Order of two Bloch levels at M in a hexagonal lattice with space group P3̄m1

A particle in the infinite continuum has H = −∇² + V, with

V = 0.2 C₁ − 0.05 C₂
C₁ = cos z
C₂ = cos(x + z) + cos(y − z) + cos(x − y − z)

The coordinates are the phases bᵢ·r of the cell's reciprocal basis, so ∇² = ∂x² + ∂x∂y + ∂y² + 0.25∂z², with energies in units of ħ²b₁²/2m. Reciprocal vectors G = (h, j, l) have integer entries, and |G|² = h² + hj + j² + 0.25l².

At Bloch vector k = (1/2, 0, 0), sector A is even under (x, y, z) → (−x, −x + y, −z) and (x, x − y, z). Sector B is even under (x, x − y, z), and odd under (−x, −x + y, −z). Bound their lowest levels, E_A and E_B, and Δ = E_B − E_A.

Bounds are rounded outwards (lower ones down, upper ones up). Percentages, and bounds on Δ for this V, come from the printed numbers.

Term by term V ≥ −(0.2×1 + 0.05×3) = −0.35, and subdividing the cell proves V ≥ v = −0.305.

Sector A has symmetrized waves of kinetic energy 0.25, 0.5, 0.5, …, of which eleven are needed.

function | kinetic energy t | mean square
f₁ = cos(x/2) | 0.25 | 1/2
f₂ = cos(x/2 + z) | 0.5 | 1/2
f₃ = cos(x/2 − z) | 0.5 | 1/2
f₄ = cos(x/2 − y) | 0.75 | 1/2
f₅ = cos(x/2 − y) cos z | 1 | 1/4
f₆ = cos(x/2 + 2z) | 1.25 | 1/2
f₇ = cos(x/2 − 2z) | 1.25 | 1/2
f₈ = cos(3x/2 − y − z) + cos(x/2 + y − z) | 2 | 1
f₉ = cos(3x/2) | 2.25 | 1/2
f₁₀ = cos(3x/2 + z) | 2.5 | 1/2
f₁₁ = cos(3x/2 − y − 2z) + cos(x/2 + y − 2z) | 2.75 | 1

C₁f₁ = (1/2) f₂ + (1/2) f₃
C₂f₁ = (1/2) f₂ + f₅ + (1/2) f₈ + (1/2) f₁₀
Vf₁ = 0.075 f₂ + 0.1 f₃ − 0.05 f₅ − 0.025 f₈ − 0.025 f₁₀
C₁f₃ = (1/2) f₁ + (1/2) f₇
C₂f₃ = f₄ + (1/2) f₆ + (1/2) f₉ + (1/2) f₁₁
Vf₃ = 0.1 f₁ − 0.05 f₄ − 0.025 f₆ + 0.1 f₇ − 0.025 f₉ − 0.025 f₁₁

So f₁ has energy θ = 0.25, and squared couplings (after normalization) w₂ = 0.075² = 0.005625, w₃ = 0.1² = 0.01, w₅ = 0.05²/2 = 0.00125, w₈ = 0.025²×2 = 0.00125 and w₁₀ = 0.025² = 0.000625. Orthogonal to f₁ and f₃, H ≥ t + v ≥ 0.5 − 0.305 = 0.195. So E = 0.13 is a lower bound if the Schur complement of H − E on f₁ and f₃ is nonnegative. Each other function lowers that by at most the product of its couplings over t + v − E, which leaves 1/2 × [[a, b], [b, c]], with
a = 0.12 − 0.005625/0.065 − 0.00125/0.565 − 0.00125/1.565 − 0.000625/2.065 ≥ 0.0301
c = 0.37 − 0.0025/0.315 − 0.010625/0.815 − 0.000625/1.815 − 0.00125/2.315 ≥ 0.3481
b = 0.1
As a > 0 and ac ≥ b², E_A ≥ 0.13. From above, f₁ + u f₃ has energy (0.25 + 0.2 u + 0.5 u²)/(1 + u²), and u = −0.35 gives E_A ≤ 0.215.

Sector B starts at t = 0.25, 0.5, 0.5, …, of which ten are needed.

function | t | mean square
g₁ = sin(x/2) | 0.25 | 1/2
g₂ = sin(x/2 + z) | 0.5 | 1/2
g₃ = sin(x/2 − z) | 0.5 | 1/2
g₄ = cos(x/2 − y) sin z | 1 | 1/4
g₅ = sin(x/2 + 2z) | 1.25 | 1/2
g₆ = sin(3x/2 − y) + sin(x/2 + y) | 1.75 | 1
g₇ = cos(x/2 − y) sin 2z | 1.75 | 1/4
g₈ = sin(3x/2 − y − z) + sin(x/2 + y − z) | 2 | 1
g₉ = sin(3x/2 + z) | 2.5 | 1/2
g₁₀ = sin(3x/2 + 2z) | 3.25 | 1/2

C₁g₁ = (1/2) g₂ + (1/2) g₃
C₂g₁ = −(1/2) g₂ + g₄ + (1/2) g₈ + (1/2) g₉
Vg₁ = 0.125 g₂ + 0.1 g₃ − 0.05 g₄ − 0.025 g₈ − 0.025 g₉
C₁g₂ = (1/2) g₁ + (1/2) g₅
C₂g₂ = −(1/2) g₁ + (1/2) g₆ + g₇ + (1/2) g₁₀
Vg₂ = 0.125 g₁ + 0.1 g₅ − 0.025 g₆ − 0.05 g₇ − 0.025 g₁₀

Here θ = 0.25, and w₂ = 0.125² = 0.015625, w₃ = 0.1² = 0.01, w₄ = 0.05²/2 = 0.00125, w₈ = 0.025²×2 = 0.00125 and w₉ = 0.025² = 0.000625. Keeping g₁ and g₂, with E = 0.1 below 0.5 − 0.305:
a = 0.15 − 0.01/0.095 − 0.00125/0.595 − 0.00125/1.595 − 0.000625/2.095 ≥ 0.0415
c = 0.4 − 0.01/0.845 − 0.0025/1.345 − 0.000625/2.845 ≥ 0.386
b = 0.125
As a > 0 and ac ≥ b², E_B ≥ 0.1. From above, g₁ + u g₂ has energy (0.25 + 0.25 u + 0.5 u²)/(1 + u²), and u = −0.41 gives E_B ≤ 0.199.

So far −0.115 ≤ Δ ≤ 0.069, which leaves the order open. Now let P project on a sector's n functions of least kinetic energy, listed above or not. Ritz's upper bound ignores the rest. Schur's lower bound keeps the couplings to them, but lowers V to −0.305 among them. Aronszajn's lowers W = V + 0.305 ≥ 0 to WP(PWP)⁻¹PW, and also bounds the second level, which Temple's inequality needs.

sector | n | Ritz (upper) | Schur | Aronszajn | Temple | (upper − best lower)/splitting | time
A | 1 | 0.25 | 0.09 | 0.12 | no bound | 491% | 16 ms
A | 3 | 0.1983 | 0.1923 | 0.1926 | 0.1789 | 22% | 16 ms
A | 7 | 0.1949 | 0.1935 | 0.1935 | 0.1875 | 5.3% | 17 ms
A | 16 | 0.193798 | 0.193700 | 0.193702 | 0.192992 | 0.36% | 24 ms
A | 36 | 0.19371124 | 0.19371116 | 0.19371116 | 0.19370982 | 0.00030% | 32 ms
B | 1 | 0.25 | 0.05 | 0.10 | no bound | 567% | 30 ms
B | 3 | 0.1719 | 0.1655 | 0.1659 | 0.1542 | 23% | 32 ms
B | 8 | 0.1682 | 0.1671 | 0.1671 | 0.1624 | 4.2% | 53 ms
B | 18 | 0.167285 | 0.167248 | 0.167249 | 0.166967 | 0.14% | 50 ms
B | 40 | 0.16725193 | 0.16725187 | 0.16725187 | 0.16725093 | 0.00023% | 35 ms

Hence −0.02645937 ≤ Δ ≤ −0.02645923, and B is lower. Among all the levels at this k (uncertified), E_A is band 2 and E_B is band 1.

First-order perturbation theory gives Δ = 0, missing the splitting. Second order gives 0.25 − 0.015625/0.25 − 0.00125/0.75 − 0.00125/1.75 − 0.000625/2.25 ≈ 0.1848 for A, which is provably too low, by about 34% of |Δ|. For B it gives 0.25 − 0.025625/0.25 − 0.00125/0.75 − 0.00125/1.75 − 0.000625/2.25 ≈ 0.1448, which is provably too low, by about 85% of |Δ|.

By Hellmann–Feynman, ⟨C⟩ is a level's slope in that term's amplitude. Every term has mean 0 in f₁ and g₁. The means in the converged states are uncertified.

term | mean in state A | in state B
C₁ | −0.52 | −0.58
C₂ | −0.08 | 0.42

Removing any one term leaves a proved |Δ| ≤ 0.000001.